A particle in an undecomino

· · · A ·
· B C D ·
· E F G H
I J K · ·

A to K are unit squares. Bound the lowest eigenvalue λ of the continuum −∇² in the lettered region, with ψ = 0 on its walls. Where is the coarse lower bound's slack?

Bounds are rounded outwards (lower ones down, upper ones up). Gaps come from the printed bounds.

Enlarging the region lowers λ, so the enclosing 5×4 box gives λ ≥ π²(1/25 + 1/16) ≥ 1.011. Rounding it into a disc of the same area 11 also lowers it (Faber–Krahn), so λ ≥ 2.4048²π/11 ≥ 1.651. Along a wall-to-wall chord of length ℓ, the kinetic energy is at least π²/ℓ² per unit probability. Summed over the axis-parallel chords through a point, 1/ℓ² is 1/16 + 1/9 = 25/144 in E, F and G; 1/9 + 1/9 = 2/9 in B, C, D, J and K; 1/16 + 1 = 17/16 in H; 1/9 + 1 = 10/9 in A and I. So λ ≥ 25π²/144 ≥ 1.713.

The inscribed 3×2 rectangle BCDEFG gives λ ≤ 13π²/36 ≤ 3.565. A better trial state mixes the normalized ground states of three rectangles, each extended by zero: u₁ on BCDEFG (3×2, level 3.565), u₂ on BCEFJK (2×3, level 3.565) and u₃ on EFGH (4×1, level 10.49). Where they overlap, (∫uᵢuⱼ, ∫∇uᵢ·∇uⱼ) is (0.656, 1.44) for u₁u₂; (0.534, 1.65) for u₁u₃; (0.429, 0.737) for u₂u₃. These are rounded to the safe side, and ψ = 10u₁ + 10u₂ + u₃ has ∫ψ² ≥ 351.46 and ∫|∇ψ|² ≤ 1059.23, so λ ≤ 3.014.

Hersch's method gives each shared edge its own number p, and adds p∫ψ² over that edge to the energy on one side and −p∫ψ² on the other, which changes nothing in total. Each square then separates into intervals with these Robin coefficients at their ends (∞ at walls), and λ is at least the lowest square's level. The table gives each interval's two coefficients and its ground state, with rounded constants and coordinates measured within the square, and adds up the exact levels, each rounded down.

square | x ends: ground state | y ends: ground state | level ≥
A | (∞, ∞): sin(πx) | (−2.74, ∞): sinh(2.72(1−y)) | 9.869 − 7.378 = 2.491
B | (∞, −0.56): sin(1.10x) | (−0.53, ∞): sin(1.13(1−y)) | 1.209 + 1.284 = 2.493
C | (0.56, 0.29): cos(0.883x − 0.57) | (−0.36, ∞): sin(1.30(1−y)) | 0.779 + 1.692 = 2.471
D | (−0.29, ∞): sin(1.36(1−x)) | (−0.43, 2.74): sin(0.792(1−y) + 0.28) | 1.851 + 0.627 = 2.478
E | (∞, −0.39): sin(1.27x) | (0.39, 0.53): cos(0.922y − 0.40) | 1.622 + 0.849 = 2.471
F | (0.39, 1.05): cos(1.10x − 0.34) | (1.18, 0.36): cos(1.12y − 0.81) | 1.213 + 1.257 = 2.470
G | (−1.05, 2.74): sinh(0.879(1−x) + 0.33) | (∞, 0.43): sin(1.80y) | −0.773 + 3.256 = 2.483
H | (−2.74, ∞): sinh(2.72(1−x)) | (∞, ∞): sin(πy) | −7.378 + 9.869 = 2.491
I | (∞, −2.74): sinh(2.72x) | (∞, ∞): sin(πy) | −7.378 + 9.869 = 2.491
J | (2.74, −0.31): sin(0.922x + 0.32) | (∞, −0.39): sin(1.27y) | 0.849 + 1.622 = 2.471
K | (0.31, ∞): sin(1.75(1−x)) | (∞, −1.18): sinh(0.748y) | 3.050 − 0.560 = 2.490

Hence λ ≥ 2.470, set by F. Subdividing tightens this. Each row below uses the optimal p on its grid for the lower bound, and Rayleigh–Ritz with piecewise biquadratic functions for the upper one. Graded parts grow as 1:3:5:… from both ends.

parts per side | numbers p | functions | lower | upper | gap/upper | time
1 | 13 | 27 | 2.475 | 2.677 | 7.5% | 7 ms
2 equal | 70 | 141 | 2.545 | 2.651 | 4.0% | 20 ms
4 equal | 316 | 633 | 2.592 | 2.642 | 1.9% | 40 ms
8 equal | 1336 | 2673 | 2.616 | 2.639 | 0.87% | 0.1 s
8 graded | 1336 | 2673 | 2.625 | 2.637 | 0.46% | 0.1 s
16 graded | 5488 | 10977 | 2.6327 | 2.6359 | 0.12% | 0.6 s

The certificate's 2.470 closes 82% of the gap between the chords' 1.713 and the upper bound 2.6359.

With undivided squares, the best p makes all 11 levels equal, and their Lagrange multipliers act as probabilities. On the best trial state the 11 inequalities have a total slack of 2.6359 − 2.475 ≈ 0.16. The shares, uncertified, are:

square | multiplier | trial probability | slack
F | 35.4% | 35.5% | 48.2%
C | 16.3% | 17.3% | 4.8%
E | 15.4% | 16.7% | 4.1%
G | 8.1% | 7.2% | 11.8%
B | 5.0% | 6.2% | 0.1%
D | 7.1% | 5.9% | 10.5%
K | 6.1% | 5.8% | 7.2%
J | 6.0% | 5.1% | 9.8%
A | 0.2% | 0.1% | 1.3%
H | 0.2% | 0.1% | 1.0%
I | 0.2% | 0.1% | 1.2%